Is there a complete gap above band 4 of an orthorhombic lattice with space group Pnma?

An atom in the infinite continuum has H = −∇² + V with

V = −1.5 cos x cos z − 2 sin y sin z − 2.5 sin x sin y cos z.

The coordinates are the phases bᵢ·r of the cell's reciprocal basis, so ∇² = ∂x² + 1.5∂y² + 2∂z², with energies in units of ħ²b₁²/2m. Reciprocal vectors G = (h, j, l) have integer entries, and |G|² = h² + 1.5j² + 2l². Bound Δ = min E₅(k) − max E₄(k), over the whole Brillouin zone of the primitive cell.

Bounds are rounded outwards (lower ones down, upper ones up), and squared distances are rounded up. Percentages and bounds on Δ come from the printed numbers, unless marked “before rounding” or “by slope”.

Term by term V ≥ −(1.5×1 + 2×1 + 2.5×1) = −6, and subdividing the cell proves V ≥ v = −3.54. Treated as separate oscillators (uncertified), the wells give Δ ≈ 2.2.

well at (in units of π) | per primitive cell | V | curvatures κ | quanta √(2κ) | lowest level
(0.33, 1/2, 0.19) | 4 | −3.54 | 2.40, 4.35, 7.07 | 2.19, 2.95, 3.76 | 0.91

Symmetry and time reversal leave 1/8 of the zone, a polyhedron with corners Γ = (0, 0, 0), X = (1/2, 0, 0), Y = (0, 1/2, 0), Z = (0, 0, 1/2), S = (1/2, 1/2, 0), U = (1/2, 0, 1/2), T = (0, 1/2, 1/2) and R = (1/2, 1/2, 1/2), where |k|² ≤ 9/8. Plane waves up to a cutoff give upper bounds. On the rest H(k) ≥ d(G) = (|G| − |k|max)² − 3.54. If every d exceeds 1.8, subtracting Σ V|G⟩⟨G|V/(d − 1.8) over them (Schur) gives a lower matrix, whose levels below 1.8 are lower bounds at every k. Where a coarse search puts the edges, the two matrices give:

G² up to | waves | least d | E₄ at (1/4, 0, 0) | E₅ at Y
4.5 | 29 | (√5.5 − 1.06)² − 3.54 ≈ −1.9 | ≤ 0.706, no lower bound | ≤ 1.060, no lower bound
9 | 71 | (√9.5 − 1.06)² − 3.54 ≈ 0.5 | ≤ 0.571, no lower bound | ≤ 0.918, no lower bound
15.5 | 149 | (√16 − 1.06)² − 3.54 ≈ 5.1 | [0.5173, 0.5227] | [0.8900, 0.8968]
23.5 | 273 | (√24 − 1.06)² − 3.54 ≈ 11.2 | [0.52082, 0.52120] | [0.89540, 0.89569]

With 273 waves, the symmetry points and corners (not all listed) show that Δ ≤ 0.896 − 0.481 = 0.415:

k | levels for V = 0 | lower bands, roughly | E₄ | E₅
Γ | 0, 1 (×2), 3/2 (×2) | −0.60, 0.19, 0.28 | [0.310, 0.311] | [1.146, 1.147]
X | 1/4 (×2), 7/4 (×4) | −0.37, −0.37, 0.45 | [0.446, 0.447] | [1.422, 1.423]
Y | 3/8 (×2), 11/8 (×4) | −0.29, −0.29, 0.37 | [0.368, 0.370] | [0.895, 0.896]
Z | 1/2 (×2), 3/2 (×4) | −0.28, −0.28, 0.48 | [0.481, 0.482] | [1.041, 1.042]
S | 5/8 (×4), 21/8 (×12) | −0.08, −0.08, −0.08 | [−0.076, −0.075] | [1.652, 1.654]

In between, use that H(k) − |k|² is affine in k. Cut the domain into six cells and freeze the four lowest states of each centre. Their top Ritz value is at least E₄ and convex in k, so the corners prove E₄ ≤ 1.233:

corners | top Ritz value there
Γ, Z, T, R | 1.036, 0.764, 0.603, 0.465
Γ, Z, U, R | 1.233, 0.682, 0.388, 0.410
Γ, Y, T, R | 1.007, 0.600, 0.634, 0.464
Γ, Y, S, R | 1.192, 0.560, 0.112, 0.407
Γ, X, U, R | 1.146, 0.726, 0.490, 0.434
Γ, X, S, R | 1.165, 0.687, 0.154, 0.424

For E₅, cut the domain afresh, and in each cell add to the lower matrix a large multiple of the projector on the centre's four lowest states. That has rank four, so the least eigenvalue μ is still at most E₅. For any point c, μ − |k − c|² is concave in k, so its least value at the corners bounds the whole cell. With rounded entries this gives E₅ ≥ 0.432:

corners | μ there | c | squared distance to c | least difference
Γ, Z, T, R | 0.878, 0.942, 0.883, 0.978 | (0.15, 0.25, 0.25) | 0.242, 0.242, 0.242, 0.342 | 0.636
Γ, Z, U, R | 0.688, 0.878, 1.439, 0.958 | (0.19, 0.19, 0.19) | 0.163, 0.283, 0.343, 0.433 | 0.525
Γ, Y, T, R | 0.855, 0.802, 0.894, 0.966 | (0.18, 0.29, 0.2) | 0.239, 0.179, 0.279, 0.349 | 0.615
Γ, Y, S, R | 0.634, 0.735, 1.510, 0.964 | (0.17, 0.18, 0.17) | 0.136, 0.241, 0.321, 0.481 | 0.483
Γ, X, U, R | 0.603, 1.289, 1.384, 0.941 | (0.17, 0.17, 0.17) | 0.131, 0.211, 0.371, 0.491 | 0.450
Γ, X, S, R | 0.570, 1.212, 1.523, 0.953 | (0.16, 0.16, 0.16) | 0.116, 0.206, 0.341, 0.521 | 0.432

Conversely, E₄ ≥ 0.52769 at (19/64, 0, 0) and E₅ ≤ 0.89564 at about (0, 0.492, 0), both found by the bisection below, so Δ ≤ 0.36795. The slack is the distance to that, as a share of its size. Now bisect the worst cell repeatedly, each half keeping its parent's bound if that is better. Here the corner values and distances aren't rounded. For comparison, the last column uses only that √(E + 3.54) has slope at most 1 in k, with at least as many cells.

cells | max E₄ ≤ | min E₅ ≥ | Δ ≥ | slack | time | Δ ≥, by slope
6 + 6 | 1.233 | 0.448 | −0.785 | 313% | 0.2 s | −4.520
8 + 8 | 1.165 | 0.493 | −0.672 | 283% | 0.4 s | −4.328
40 + 40 | 0.658 | 0.822 | 0.164 | 55% | 2.5 s | −2.031
200 + 200 | 0.543 | 0.892 | 0.349 | 5.2% | 14 s | −0.923
800 + 800 | 0.52823 | 0.89529 | 0.36706 | 0.24% | 51 s | −0.395

So 0.36706 ≤ Δ ≤ 0.36795, and the gap is complete. Before rounding, the cutoff's uncertainty in the two levels behind the upper bound makes up 84% of this interval. Discarding the cells whose bounds rule them out puts the minimum within 0.30 of (0, 0.492, 0), up to symmetry. The symmetry points and corners alone overestimate Δ by at least 0.895 − 0.482 − 0.368 = 0.045. The oscillator estimate is about 6.0 times the gap.

The same proof at other depths gives:

V scaled by | max E₄ | min E₅ | Δ
0.25 | [1.661, 1.673] | [1.199, 1.217] | [−0.474, −0.444]
0.5 | [1.346, 1.349] | [1.232, 1.248] | [−0.117, −0.098]
0.75 | [0.953, 0.962] | [1.090, 1.096] | [0.128, 0.143]
1 | [0.52769, 0.52823] | [0.89529, 0.89564] | [0.36706, 0.36795]

The gap opens between 0.5 and 0.75 times this depth.